A two-dimensional donor with Rashba coupling, in a Zeeman field

In effective atomic units, H = ½p² + 0.25(σ_xp_y − σ_yp_x) − 2σ_z − 1/r, with Pauli matrices σ. Enclose E, the lowest level with J_z = L_z + σ_z/2 = 1/2, in the 2D continuum.

Bounds, including intermediate ones, are rounded outwards (lower ones down, upper ones up), and each ε up to which W ≥ 0 is proved is rounded down. Gaps and percentages come from the printed numbers.

Without the attraction, H₀ has the lowest band ½p² − √((0.25p_y)² + (0.25p_x)² + 2²). At its minimum the spin lies along the field, and the energy is E₀ = −2.

Absorbing the coupling into a matrix gauge field costs at most (0.0625 + 0.0625)/2, so the diamagnetic inequality gives E ≥ −2 − 0.0625 − 2 = −4.0625. Giving 0.48p² to the attraction puts its lowest level in this sector, n = 1/2, at −2/0.96. Then the band of H₀ − 0.48p² starts at −2. Together, E ≥ −4.084. From above, the trial function e^(−λr) with n, m, spin = 1/2, 0, ↑ has ⟨H⟩ = 0.5λ² − 2λ − 2, and λ = 2 gives E ≤ −4.

To prove E ≥ ε, show that H − ε has no negative eigenvalue. For a share t of the kinetic energy, write H − ε = [t(p² + λ²)/2 − 1/r] + W. The bracket is diagonal in the Sturmians, which are Coulomb functions with the common exponent λ and ⟨1/r⟩ = 1. Its entries are tλn − 1, with n = radial nodes + |m| + ½, so only the first few are negative. If W ≥ 0, then W ≥ WP(PWP)⁻¹PW for any projector P (Aronszajn), and with P on a few Sturmians that leaves a finite matrix. For one function φ, with w = ⟨s, Wφ⟩ on each Sturmian s, the determinant changes sign, so that one negative eigenvalue is lifted, if ⟨φ, Wφ⟩ + Σw²/(tλn − 1) < 0. Sturmians left out of a table have w = 0.

Take t = 0.976, λ = 2 and ε = −4.045. Then the band of H₀ − 0.488p² starts at −0.25²/0.048 − 0.024·2²/0.125 ≥ −2.07009. That is at least ε + tλ²/2 = −2.093, so W ≥ 0. For the single Sturmian φ with n, m, spin = 1/2, 0, ↑,
  Wφ = [0.024/r + 2.045 + 0.25(σ_xp_y − σ_yp_x) − 2σ_z]φ.
The table has each operator's element between s and φ at λ = 1. By scaling, w is their sum with the weights 2.045/2 = 1.0225, 0.25 and −2/2 = −1, plus 0.024 for s = φ.
s (n, m, spin) | overlap | σ_xp_y − σ_yp_x | σ_z | w | tλn − 1 | w²/(tλn − 1)
1/2, 0, ↑ | 1/2 | 0 | 1/2 | 0.03525 | −0.024 | −0.05177
3/2, 0, ↑ | −1/2 | 0 | −1/2 | −0.01125 | 1.928 | 6.6e-5
3/2, 1, ↓ | 0 | √2/2 | 0 | 0.1768 | 1.928 | 0.01621
The last column and ⟨φ, Wφ⟩ = 0.03525 add up to −2.4e-4 < 0. That lifts the bracket's only negative entry, so E ≥ −4.045.

Now P takes all Sturmians with n ≤ N. The upper bound is Rayleigh–Ritz's in the same shells, with its own λ, and both are checked in interval arithmetic.
N | functions | λ | t | lower | upper | gap/binding | seconds, given λ
1/2 | 1 | 2 | 0.976 | −4.045 | −4.000 | 0.022 | 0.01
3/2 | 3 | 2.4 | 0.7 | −4.02739 | −4.02651 | 4.3e-4 | 0.008
5/2 | 5 | 2.5 | 0.64 | −4.027065 | −4.027024 | 2.0e-5 | 0.009
9/2 | 9 | 2.5 | 0.64 | −4.027048762 | −4.027048744 | 8.9e-9 | 0.009
The binding energy obeys 2.027048744 ≤ E₀ − E ≤ 2.027048762, and relative gaps use its lower end. The earlier lower bounds fall short of the best upper one by 1.7% (diamagnetic inequality), 2.8% (shared kinetic energy) and 0.89% (one-function projection).

Perturbation theory from −2 adds −2 at first order, and −0.0625 (|m| = 1) at second order. Its total, −4.0625, is below the best lower bound by 1.7% of the binding energy.

At N = 5/2 and λ = 2.5, a small t leaves more Sturmians with tλn < 1, and a large t makes W ≥ 0 fail sooner:
t | 1/(tλ) | W ≥ 0 is proved up to ε = | lower
0.06 | 6.67 | −2.188 | none found
0.2 | 2.00 | −2.625 | −4.02740
0.4 | 1.00 | −3.250 | −4.027121
0.64 | 0.625 | −4.000 | −4.027065
0.81 | 0.494 | −4.532 | −4.532

The best Ritz function's moments (uncertified), with the first trial's in brackets, are ⟨1/r⟩ ≈ 4.03 (4.00), ⟨r⟩ ≈ 0.495 (0.500), ⟨σ_xp_y − σ_yp_x⟩ ≈ −0.217 (0) and ⟨σ_z⟩ ≈ 0.993 (1.00). The weights of abs(m) = 0 and 1 are 0.9964 and 0.0036.

Varying a factor on the coupling, which leaves E₀ the same:
factor | binding at least | at most
0.3 | 2.0024 | 2.0025
0.7 | 2.0132 | 2.0133
1 | 2.0270 | 2.0271
1.4 | 2.0532 | 2.0533

The sector's lowest level of H + gσ_z is concave in g, and its slope is the mean ⟨σ_z⟩. So the chords between lower bounds at ±g and E ≤ −4.027048744 enclose that mean.
g | lower at g | lower at −g | mean ≥ | ≤
0.6 | −3.432209332 | −4.623391867 | 0.9913 | 0.9940
0.06 | −3.967483721 | −4.086628361 | 0.99275 | 0.99300
0.006 | −4.021091590 | −4.033006079 | 0.992859 | 0.992890